Choosing moments to bound the energy of 1,4-dihydropyrazine in the Hubbard model

The molecule is C₄H₆N₂, with the SMILES C1=CNC=CN1. Its six heavy atoms, numbered in that order, have one π orbital each, and the six bonds are 1–2–3–4–5–6 and 1–6. The Hamiltonian is H = −t Σ hᵢⱼ + Σ εᵢnᵢ + U Σ nᵢ↑nᵢ↓, where hᵢⱼ = Σσ (c†ᵢσ cⱼσ + h.c.) hops along a bond. Here t = 1 and U = 2, so energies are in units of t. The site energy εᵢ is −2.5 on nitrogens 3 and 6, and 0 elsewhere.

E₀ is the lowest energy of this finite lattice model with eight π electrons. Which of 11 families of constraints raise a lower bound on it most cheaply?

Bounds are rounded outwards (lower ones down, upper ones up). Unless stated otherwise, gaps and percentages come from the printed numbers.

The Hückel levels are −3.351, −3, −1, −0.149, 1 and 1.500, so eight free electrons close a shell below a gap of 1.149, at a total of −15.00. With the interaction, the best determinant found, which breaks spin symmetry with |n↑ − n↓| up to 0.33, gives E₀ ≤ −9.247750, and a numerical eigenvector of spin 0 over 225 determinants gives E₀ ≤ −9.642165. Their difference, 0.394415, serves as the correlation energy.

A ground state makes the matrix ⟨A†B⟩ positive semidefinite for A, B in any list of operators, and has ⟨A†(Σnᵢ − 8)⟩ = 0, so the least ⟨H⟩ under these conditions is a lower bound. The first list has 1, cᵢσ, nᵢ, nᵢ↑nᵢ↓, cᵢ↑cᵢ↓, the spins Sᵢ and their adjoints. Averaging over spin rotations and the four permutations of the atoms that preserve H leaves 42 unknown moments, and the bound is −11.000002. No state has the optimal moments found. They make atom 1 empty, single and double with probabilities p₀ = 0.000, p₁ = 0.944 and p₂ = 0.056, for which Cauchy–Schwarz limits √(⟨h₁₂⟩² + ⟨h₁₆⟩²) to √(8p₁)(√p₀ + √p₂) = 0.65, yet they have √(1.889² + 0.444²) = 1.94.

At atom 1 the equations of motion are
  [c₁↑, H] = −c₂↑ − c₆↑ + 2n₁↓c₁↑,
  [n₁↓c₁↑, H] = 2n₁↓c₁↑ − (n₁↓c₂↑ − S⁻₁c₂↓ + c†₂↓c₁↑c₁↓) − (n₁↓c₆↑ − S⁻₁c₆↓ + c†₆↓c₁↑c₁↓).
They suggest some of these 11 candidates, each taken together with adjoints, spin-rotated images and i ↔ j:
- Hubbard operators: nᵢ↓cᵢ↑ on the 6 atoms
- bond hops: c†ᵢσ cⱼσ′ on the 6 bonds
- bond pairs: cᵢσ cⱼσ′ on the 6 bonds
- spin-dressed electrons: Sᶻᵢcⱼ↑ + S⁻ᵢcⱼ↓ on the 6 bonds
- charge-dressed electrons: nᵢcⱼ↑ on the 6 bonds
- spin-3/2 operators: S⁺ᵢcⱼ↓ on the 6 bonds
- assisted hops: Σσ (nᵢ,−σ − ½)c†ᵢσ cⱼσ on the 6 bonds
- distant spin dressings: Sᶻᵢcₖ↑ + S⁻ᵢcₖ↓ on the 6 pairs i, k two bonds apart
- distant pair dressings: c†ₖ↓cᵢ↑cᵢ↓ on the 6 pairs i, k two bonds apart
- three-site density matrices: ρ ⪰ 0 on the 6 connected triples
- four-site density matrices: ρ ⪰ 0 on the 6 connected sets of four

Each round tries every candidate left. The table gives the share of the remaining gap that it closes, and in brackets the moments that it adds. Of those that close at least 2% and a third of the round's largest share, the best per added moment is kept. A row ends when its family is kept. We stop after six rounds. Figures for sets whose bounds aren't printed use unrounded values.

candidate | round 1 | round 2 | round 3 | round 4 | round 5 | round 6
Hubbard operators | 90% (14)
bond hops | 85% (43) | 13% (40) | 8% (35) | 11% (29) | 7% (24) | 5% (22)
bond pairs | 65% (21) | 0% (18) | 0% (16) | 0% (16) | 0% (14) | 1% (11)
spin-dressed electrons | 0% (35) | 78% (42)
charge-dressed electrons | 66% (35) | 39% (42) | 42% (61) | 51% (75)
spin-3/2 operators | 0% (28) | 0% (24) | 21% (12) | 16% (5) | 1% (5) | 2% (5)
assisted hops | 79% (72) | 11% (65) | 4% (65) | 11% (65) | 3% (54) | 1% (36)
distant spin dressings | 0% (35) | 53% (39) | 43% (60)
distant pair dressings | 7% (32) | 5% (41) | 17% (60) | 23% (73) | 53% (89) | 63% (78)
three-site density matrices | 90% (120) | 60% (110) | 38% (92) | 47% (86) | 50% (70)
four-site density matrices | 97% (1268) | 96% (1254) | 96% (1217) | 94% (1183) | 95% (1130) | 90% (1060)

round | added | moments | largest block | seconds for the kept set | E₀ ≥ | gap/correlation energy
1 | Hubbard operators | 56 | 4 | 0.06 | −9.778834 | 35%
2 | spin-dressed electrons | 98 | 7 | 0.09 | −9.671579 | 7.5%
3 | distant spin dressings | 158 | 10 | 0.1 | −9.659032 | 4.3%
4 | charge-dressed electrons | 233 | 13 | 0.3 | −9.650358 | 2.1%
5 | three-site density matrices | 303 | 13 | 0.5 | −9.646268 | 1.0%
6 | distant pair dressings | 381 | 16 | 0.7 | −9.643702 | 0.39%

The spin-dressed electrons work together with the Hubbard operators: they raise the bound by under 0.001 in round 1, but by 0.107255 in round 2. Once the Hubbard operators are in, the gain from four-site density matrices falls from 1.317 to 0.131. Leaving one family out of the final set multiplies its gap by 4.2 (Hubbard operators), 5.7 (spin-dressed electrons), 3.0 (distant spin dressings), 2.7 (charge-dressed electrons), 2.5 (three-site density matrices) and 2.7 (distant pair dressings).

Here are some uncertified moments of the optima found, beside the symmetry-averaged trial state's. Spin correlations are left out where the energy needn't fix them yet.

moment | round 1 | round 2 | round 6 | trial state
⟨n₁⟩ | 1.092 | 1.076 | 1.072 | 1.072
⟨n₃⟩ | 1.816 | 1.849 | 1.856 | 1.856
⟨n₁↑n₁↓⟩ | 0.184 | 0.191 | 0.192 | 0.192
⟨n₃↑n₃↓⟩ | 0.817 | 0.851 | 0.859 | 0.859
⟨h₁₂⟩ | 1.563 | 1.641 | 1.666 | 1.669
⟨h₁₆⟩ | 0.579 | 0.520 | 0.501 | 0.499
⟨S₁·S₂⟩ | – | −0.468 | −0.464 | −0.464
⟨S₁·S₆⟩ | – | −0.023 | −0.018 | −0.017

The mean occupations per one-electron orbital, each rounded on its own, are:

level | round 1 | round 2 | round 6 | trial state
−3.351 | 2.000 | 1.993 | 1.993 | 1.993
−3.000 | 1.994 | 1.994 | 1.995 | 1.995
−1.000 | 1.965 | 1.940 | 1.921 | 1.917
−0.149 | 1.697 | 1.837 | 1.886 | 1.892
1.000 | 0.265 | 0.164 | 0.124 | 0.120
1.500 | 0.079 | 0.071 | 0.083 | 0.083

With the multipliers checked in interval arithmetic, the families kept give −9.643702 ≤ E₀ ≤ −9.642165.